Moment hierarchy for the spin-1/2 XXZ model on the triangle-decorated body-centred cubic lattice, J = (1, 1), Δ = 1.5

Spins 1/2 with Pauli matrices X, Y, Z sit on the infinite body-centred cubic lattice with an extra site joined to both ends of every bond. Its 3D cell has five sites (A, B1 to B4), and A(1,0,0) is A shifted by (1,0,0) cells. Each cell's twelve bonds form two symmetry classes:
class 1, J₁ = 1: A–A(1,0,0), A–A(0,1,0), A–A(0,0,1), A–A(1,1,1) (original bonds, making a connected net)
class 2, J₂ = 1: A–B1, A–B1(0,0,−1), A–B2, A–B2(1,0,0), A–B3, A–B3(−1,−1,−1), A–B4, A–B4(0,1,0) (making a connected net)
H = Σ J (XᵢXⱼ + YᵢYⱼ + Δ ZᵢZⱼ) counts each bond once, with Δ = 1.5. Bound the ground-state energy per site, e.

Bounds and proved ranges are rounded outwards (lower ends down, upper ends up). Gaps and percentages come from the printed numbers.

Let t₁, t₂ be the means of ⟨XX + YY⟩ over each class and z₁, z₂ those of ⟨ZZ⟩ over each class. Then e = 0.8 t₁ + 1.6 t₂ + 1.2 z₁ + 2.4 z₂. Averaged over spin rotations about z, a bond has ⟨XX⟩ = ⟨YY⟩ = t/2. Squares give a first bound. Products are symmetrized, so that anticommuting strings cancel, and a string outside H is bounded by ±1.
Call A site 0 and A(1,0,0), A(−1,0,0), A(0,1,0), A(0,−1,0), A(0,0,1), A(0,0,−1), A(1,1,1), A(−1,−1,−1), B1, B2, B3, B4, B1(0,0,−1), B2(1,0,0), B4(0,1,0), B3(−1,−1,−1) sites 1 to 16, with T₁ = X₀X₁+X₀X₂+X₀X₃+X₀X₄+X₀X₅+X₀X₆+X₀X₇+X₀X₈+Y₀Y₁+Y₀Y₂+Y₀Y₃+Y₀Y₄+Y₀Y₅+Y₀Y₆+Y₀Y₇+Y₀Y₈, T₂ = X₀X₉+X₀X₁₀+X₀X₁₁+X₀X₁₂+X₀X₁₃+X₀X₁₄+X₀X₁₅+X₀X₁₆+Y₀Y₉+Y₀Y₁₀+Y₀Y₁₁+Y₀Y₁₂+Y₀Y₁₃+Y₀Y₁₄+Y₀Y₁₅+Y₀Y₁₆, T₃ = Z₀Z₁+Z₀Z₂+Z₀Z₃+Z₀Z₄+Z₀Z₅+Z₀Z₆+Z₀Z₇+Z₀Z₈ and T₄ = Z₀Z₉+Z₀Z₁₀+Z₀Z₁₁+Z₀Z₁₂+Z₀Z₁₃+Z₀Z₁₄+Z₀Z₁₅+Z₀Z₁₆. For V = 13.5 + T₁ + 0.8 T₄,
  0 ≤ V² = 182.25 + 27T₁ + 21.6 T₄ + T₁² + 1.6 T₁T₄ + 0.64 T₄².
On average T₁ = 8t₁, T₄ = 8z₂, T₁² ≤ 128 − 16z₁, T₁T₄ = 0 and T₄² ≤ 64, so 216t₁ − 16z₁ + 172.8 z₂ ≥ −351.21.
Call B1 site 0 and A, A(0,0,1) sites 1 to 2, with T₁ = X₀X₁+X₀X₂+Y₀Y₁+Y₀Y₂ and T₂ = Z₀Z₁+Z₀Z₂. For V = 2 + 0.5 T₁ + T₂,
  0 ≤ V² = 4 + 2T₁ + 4T₂ + 0.25 T₁² + T₁T₂ + T₂².
On average T₁ = 2t₂, T₂ = 2z₂, T₁² = 4 + 2t₁ − 4z₂, T₁T₂ = −2t₂ and T₂² = 2 + 2z₁, so 0.5 t₁ + 2t₂ + 2z₁ + 7z₂ ≥ −7.
At the same site, for V = −0.3 − 0.7 T₁ + T₂,
  0 ≤ V² = 0.09 + 0.42 T₁ − 0.6 T₂ + 0.49 T₁² − 1.4 T₁T₂ + T₂².
On average T₁ = 2t₂, T₂ = 2z₂, T₁² = 4 + 2t₁ − 4z₂, T₁T₂ = −2t₂ and T₂² = 2 + 2z₁, so 0.98 t₁ + 3.64 t₂ + 2z₁ − 3.16 z₂ ≥ −4.05.
Multiplying by 0.00178, 0.3985 and 0.2206 and adding gives e ≥ −4.30809 + R, with the remainder R = 0.00009 t₁ + 0.00002 t₂ − 0.00972 z₁ + 0.00002 z₂ (rounded away from zero). Since t₁ ≥ −2, t₂ ≥ −2, z₁ ≤ 1 and z₂ ≥ −1, R ≥ −0.00996. So e ≥ −4.3181.

Any state bounds e from above. These repeat a unit along the given cell vectors, perhaps with commuting or disjoint gates on top, so that interval arithmetic can evaluate them on the infinite lattice.
optimized unit | repeated by | e ≤
ten unentangled spins | (1,1,0) (1,0,1) (0,1,1) | −1.52 + 10⁻⁶
ten spins with 24 commuting gates exp(−iθSᶻSᶻ), one a bond, in local axes | (1,1,0) (1,0,1) (0,1,1) | −1.8497
one 10-site cluster | (1,1,0) (1,0,1) (0,1,1) | −1.7550
one 10-site cluster joined by two 4-site gates | (1,1,0) (1,0,1) (0,1,1) | −1.8609

The matrix ⟨P†Q⟩ over any list of operators is positive semidefinite in every state. A ground state averaged over symmetries keeps its energy, so entries can be equated under translations and 48 point operations, and many vanish or coincide by spin symmetries and time reversal. Optimizing over the remaining entries, or moments, is a semidefinite program, whose dual certificate is verified in interval arithmetic. Lists are centred on A and B1, with 1 included, and reach is the sum of an operator's sites' distances from the centre, in bonds. For example, with A, A(1,0,0), B1, A(−1,0,0) as sites 0 to 3, the matrix's real part includes
P \ Q | X₀ | X₁ | X₂ | iZ₀Y₂ | iZ₀Y₃
X₀ | 1 | (1/2)t₁ | (1/2)t₂ | (1/2)t₂ | (1/2)t₁
X₁ | (1/2)t₁ | 1 | ⟨X₁X₂⟩ | 0 | 0
X₂ | (1/2)t₂ | ⟨X₁X₂⟩ | 1 | −z₂ | 0
iZ₀Y₂ | (1/2)t₂ | 0 | −z₂ | 1 | ⟨Y₂Y₃⟩
iZ₀Y₃ | (1/2)t₁ | 0 | 0 | ⟨Y₂Y₃⟩ | 1

rung | operators added (how many at each centre) | moments | e ≥ | relative gap to −1.8609 | uncertified t₁, t₂, z₁, z₂ | seconds
1 | X, Y, Z to reach 1 (51+9); H's own bond strings to reach 1 (48+6) | 22 | −2.5682 | 38% | −0.31, −0.61, −0.29, −0.42 | <0.1
2 | X, Y, Z to reach 2 (297+93); H's own bond strings to reach 2 (72+9) | 170 | −2.5515 | 37% | −0.36, −0.66, −0.24, −0.38 | 0.3
3 | other Pauli strings on bonds to reach 2 (144+18) | 221 | −2.3193 | 25% | −0.17, −0.61, −0.23, −0.39 | 0.8
4 | H's own bond strings to reach 3 (408+93); other Pauli strings on bonds to reach 4 (1152+342) | 1836 | −2.3001 | 24% | −0.15, −0.61, −0.23, −0.39 | 16

Starting from rung 3's −2.3193, each group of operators is either dropped or extended by one shell, and the extensions' gains were used to choose rung 4:
operators | e ≥ if dropped | next reach (how many) | moments | e ≥ if extended
X, Y, Z | −2.5515 | not run | – | –
H's own bond strings | −2.3243 | 3 (408+93) | 774 | −2.3193
other Pauli strings on bonds | −2.5515 | 3 (816+186) | 891 | −2.3009
Of the extensions that were run, that of other Pauli strings on bonds gains most, 0.0184 or 4.0% of that rung's gap.

Rung 4 raises the −4.3181 worked out above to −2.3001, with a separate certificate that isn't printed. So −2.3001 ≤ e ≤ −1.8609, which is 0.3409 to 0.7801 below the unentangled state's −1.52. Minimizing and maximizing a mean under rung 3 and e ≤ −1.8609 bounds it too.
symmetry-averaged mean | rung 4, uncertified | best trial state | proved range
t₁ | −0.152 | 0.025 | −0.943 to 0.667
t₂ | −0.611 | −0.482 | −1.056 to −0.052
z₁ | −0.225 | 0.172 | not run
z₂ | −0.387 | −0.548 | −0.847 to −0.019
XX on A–B1(1,0,0) (2 steps) | −0.073 | not run | −0.491 to 0.486
XX on A–A(1,1,0) (2 steps) | 0.106 | not run | −0.697 to 0.738

At other values of Δ, rung 3 and a state with commuting gates, its repeating unit and angles chosen afresh for each row, give these bounds, beside the rung's uncertified means:
Δ | e ≥ | e ≤ | relative gap | t₁ | t₂ | z₁ | z₂ | XX on A–B1(1,0,0)
0 | −1.4378 | −1.2341 | 17% | −0.34 | −0.73 | −0.06 | −0.27 | −0.16
0.5 | −1.6757 | −1.3303 | 26% | −0.35 | −0.72 | −0.05 | −0.27 | −0.16
1 | −1.9435 | −1.5074 | 29% | −0.26 | −0.68 | −0.13 | −0.34 | −0.15
2 | −2.7193 | −2.2084 | 23% | −0.17 | −0.61 | −0.23 | −0.39 | −0.13
2.5 | −3.1193 | −2.5766 | 21% | −0.17 | −0.61 | −0.23 | −0.39 | −0.13
3.5 | −3.9193 | −3.3298 | 18% | −0.17 | −0.61 | −0.23 | −0.39 | −0.13